Ground state of 7 particles with the Coulomb repulsion 1/r on a cone

7 identical classical particles lie on the cone z = ρ, ρ ≤ 1 (ρ is the distance from the z axis). Each of the 21 pairs adds v = 1/r, with r the straight-line distance. Enclose the lowest energy E₀ over all configurations.

Bounds, including the cost of any other n, are rounded outwards (lower ones down, upper ones up). Gaps come from the printed bounds.

The tangent in r² at r = 1.53 gives v ≥ 0.98039 − 0.13961r² (rounded outwards). All points lie in a ball of squared radius 1, so Σ_pairs r² ≤ 49, and E₀ ≥ 13.74. A regular 7-gon at ρ = 1 has the distances 0.868, 1.564, 1.95. Unrounded, they give v = 1.1524, 0.63952, 0.51286, so E₀ ≤ 16.134.

The best of 600 numerical descents (point group C6v), with its particles grouped by place on the meridian, and with distances and energies from the unrounded positions:
particles | ρ | z | azimuths φ (°) | nearest r | Σv within
1 | 0 | 0 | – | 1.414 | 0
6 | 1 | 1 | 0 60 120 180 240 300 | 1 | 10.964102
Pairs between rows add 4.242641. The total, verified and rounded up, gives E₀ ≤ 15.20675.

Let K(x, x′) = Σ_m K_m(s, s′) cos m(φ − φ′), s being the place on the meridian. If each K_m is a positive semidefinite form in a few functions of s, then Σ_ij K, with i = j included, is a sum of squares. Subtracting it and sharing the one-body terms among the pairs gives E₀ ≥ 21 min [v − 2K(x, x′) + W(x) + W(x′)] with W = −K(x, x)/6. With functions adapted to the trial configuration above, a semidefinite program picks K at sampled positions, and the minimum is then bounded rigorously on small cells that cover all positions. Its dual, the relaxed optimum, is a pair distribution that no configuration need have. The table gives its (uncertified) particle count and mean z in zones cut midway between the rows above, omitting zones with under 0.01 and merging neighbours whose means nearly coincide. Gaps are relative to 7a|v′(a)| = 7.00, with a = 1.00 the median nearest distance.
functions for m = 0, 1, … | relaxed optimum | lower bound | gap | seconds
3 1 | 7 at 1 | 13.74 | 21% | 6.7
4 2 1 | 1 at ≈0, 6 at 1 | 14.779 | 6.1% | 6.1
5 3 2 1 1 1 | 1 at ≈0, 6 at 1 | 15.20623 | 0.0074% | 5.9

A harmonic costs nothing on a thin ring where its own sum vanishes. On the trial's largest row, the unrounded angles give Σ_ij cos m(φ − φ′) = 0 for m = 1 to 5. Most of the best kernel's gap of 0.00052 is lost in passing from sampled positions to whole cells.

The number n of particles with z < 0.5 is 1 in the trial and 1 in the best kernel's relaxed optimum. Once n is fixed, pairs with two, one or no particles there can have separate minima. For n = 1 a new kernel gives 6 × 0.7062669 + 15 × 0.73125559 ≥ 15.20643. One more kernel is made for n = 0 and one for n = 2 to 7 together (20 s in all), and each n takes the best bound from any kernel, the earlier ones included:
n | E, at least
0 | 16.13300
1 | 15.20643
2 | 16.16117
3 | 17.22722
4 to 7 | 18.25196
Every ground state thus has n = 1, and any other n costs at least 0.92 more. In all, 15.20643 ≤ E₀ ≤ 15.20675, a gap of 0.0046% against the tangent's 21%.